Partition function of an Ising antiferromagnet on a 3×5 torus

Spins σ = ±1 on sites a to o have H = −ΣJσσ′ over 30 bonds.
J = −1: ab, ae, af, ak, bc, bg, bl, cd, ch, cm, de, di, dn, ej, eo, fg, fj, fk, gh, gl, hi, hm, ij, in, jo, kl, ko, lm, mn, no
Bound ln Z at kT = 2.

Bounds are rounded outwards (lower ones down, upper ones up), and the gaps between them come from the printed numbers.

As a trial state, keep only the tree ab, ak, bc, bg, cd, ch, eo, fg, hi, ij, in, kl, ko, mn. Correlations multiply along it, with t = tanh(1/2) = 0.4621, so the other bonds' J⟨σσ⟩ are: ae via ko, t³; af via bg, t³; bl via ak, t³; cm via hin, −t⁴; de via cbako, −t⁶; di via ch, t³; dn via chi, −t⁴; ej via okabchi, −t⁸; fj via gbchi, −t⁶; fk via gba, −t⁴; gh via bc, t³; gl via bak, −t⁴; hm via in, t³; jo via ihcbak, t⁷; lm via kabchin, −t⁸; no via ihcbak, t⁷. Gibbs–Bogoliubov adds (6t³ − 4t⁴ − 2t⁶ + 2t⁷ − 2t⁸)/T to 15 ln 2 + 14 ln cosh(1/2), so ln Z ≥ 12.276. Retuning the tree's correlations gives 12.322, with ch moving most, to −0.58.

If a random tree contains each bond with probability ρ, then H is the mean of tree models with couplings J/ρ, and convexity bounds ln Z from above. With the three trees
ae, af, bc, bg, di, ej, gl, hm, ij, jo, kl, lm, mn, no
ak, bg, bl, ch, cm, de, eo, fg, fk, gh, hi, ij, in, jo
ab, ae, ak, bc, bl, cd, cm, dn, ej, fj, gh, hm, in, ko
equally likely, ln Z ≤ 15 ln 2 + 6 ln cosh(3/2) + 8 ln cosh(3/4) ≤ 17.596. Over all 10,609,215 spanning trees, ρ is the effective resistance: 38/87 on af, ak, bg, bl, ch, cm, di, dn, ej, eo, fk, gl, hm, in, jo; 72/145 on ab, ae, bc, cd, de, fg, fj, gh, hi, ij, kl, ko, lm, mn, no. That gives 17.259.

Any n sites can hold Σρ ≤ n − 1, and within that limit the best ρ evens out |J|/ρ. The densest part is the whole graph, with Σ|J| = 30 for 14 tree bonds. So ln Z ≤ 15 ln 2 + 14 ln cosh(15/14) ≤ 17.247, whatever the signs.

Splitting Z by the relative signs of some spins merges them into one, which feels the sum of their fields. Each line bounds one branch's ln Z with its own best ρ, after any constant ΣJσσ′/T among the merged spins.
a = f: field −b − e − g − j − 2k; −1/2 + 14 ln 2 + 13 ln cosh(29/26) ≤ 16.0199
a = −f: field −b − e + g + j; 1/2 + 14 ln 2 + 12 ln cosh(25/24) + ln cosh(1) ≤ 16.2283
a = f = l: field −2b − e − 2g − j − 3k − m; −1/2 + 13 ln 2 + ln cosh(3/2) + 2 ln cosh(5/4) + 9 ln cosh(7/6) ≤ 15.7325
a = f = −l: field −e − j − k + m; −1/2 + 13 ln 2 + 10 ln cosh(1) + 2 ln cosh(3/4) ≤ 13.3653
a = −f = l: field −2b − e + j − k − m; 1/2 + 13 ln 2 + 10 ln cosh(21/20) + 2 ln cosh(1) ≤ 15.1022
a = −f = −l: field −e + 2g + j + k + m; 1/2 + 13 ln 2 + 10 ln cosh(21/20) + 2 ln cosh(1) ≤ 15.1022
a = f = l = o: field −2b − 2e − 2g − 2j − 4k − m − n; −1/2 + 12 ln 2 + ln cosh(2) + 10 ln cosh(5/4) ≤ 15.5002
a = f = l = −o: field −2b − 2g − 2k − m + n; −1/2 + 12 ln 2 + 2 ln cosh(5/4) + 6 ln cosh(13/12) + ln cosh(1) + 2 ln cosh(3/4) ≤ 13.0315
a = f = −l = o: field −2e − 2j − 2k + m − n; −1/2 + 12 ln 2 + 2 ln cosh(5/4) + 6 ln cosh(13/12) + ln cosh(1) + 2 ln cosh(3/4) ≤ 13.0315
a = f = −l = −o: field m + n; −1/2 + 12 ln 2 + 6 ln cosh(11/12) + 4 ln cosh(3/4) ≤ 11.0819
a = −f = l = o: field −2b − 2e − 2k − m − n; 1/2 + 12 ln 2 + 8 ln cosh(17/16) + 3 ln cosh(1) ≤ 13.9766
a = −f = l = −o: field −2b + 2j − m + n; 1/2 + 12 ln 2 + 8 ln cosh(17/16) + 2 ln cosh(1) ≤ 13.5428
a = −f = −l = o: field −2e + 2g + m − n; 1/2 + 12 ln 2 + 8 ln cosh(17/16) + 2 ln cosh(1) ≤ 13.5428
a = −f = −l = −o: field 2g + 2j + 2k + m + n; 1/2 + 12 ln 2 + 8 ln cosh(17/16) + 3 ln cosh(1) ≤ 13.9766
The table sums Z over these branches and those of further splits, giving each its own retuned tree for the lower bound. The spins are picked greedily for the upper bound, in an untimed search. Gaps are relative to ln Z − 15 ln 2, which by enumeration is 3.217.
spins merged | ln Z ≥ | ln Z ≤ | gap | time
af | 12.505 | 16.823 | 134% | 0.2 s
afl | 12.645 | 16.502 | 120% | 0.3 s
aflo | 12.941 | 16.142 | 99.5% | 0.5 s
aflom | 13.124 | 15.823 | 84% | 0.9 s
aflomc | 13.326 | 15.208 | 59% | 2 s
aflomce | 13.407 | 14.630 | 38% | 2 s
aflomceg | 13.455 | 14.305 | 26% | 4 s

Of five rings of 3 bonds, all are frustrated; of 15 rings of 4 bonds, none is frustrated. Enumeration gives the levels −14 (×390), −10 (×1740), −6 (×5070), −2 (×9480), … and ln Z = 13.614. Bethe's choice ρ = 1 gives 14.001. At other temperatures, without branching, ln Z is bounded as follows.
T | tree ≥ | exact | reweighted ≤
8 | 10.50 | 10.62 | 10.90
4 | 10.85 | 11.28 | 12.32
1 | 17.73 | 20.05 | 30.89
1/2 | 30.98 | 33.97 | 60.70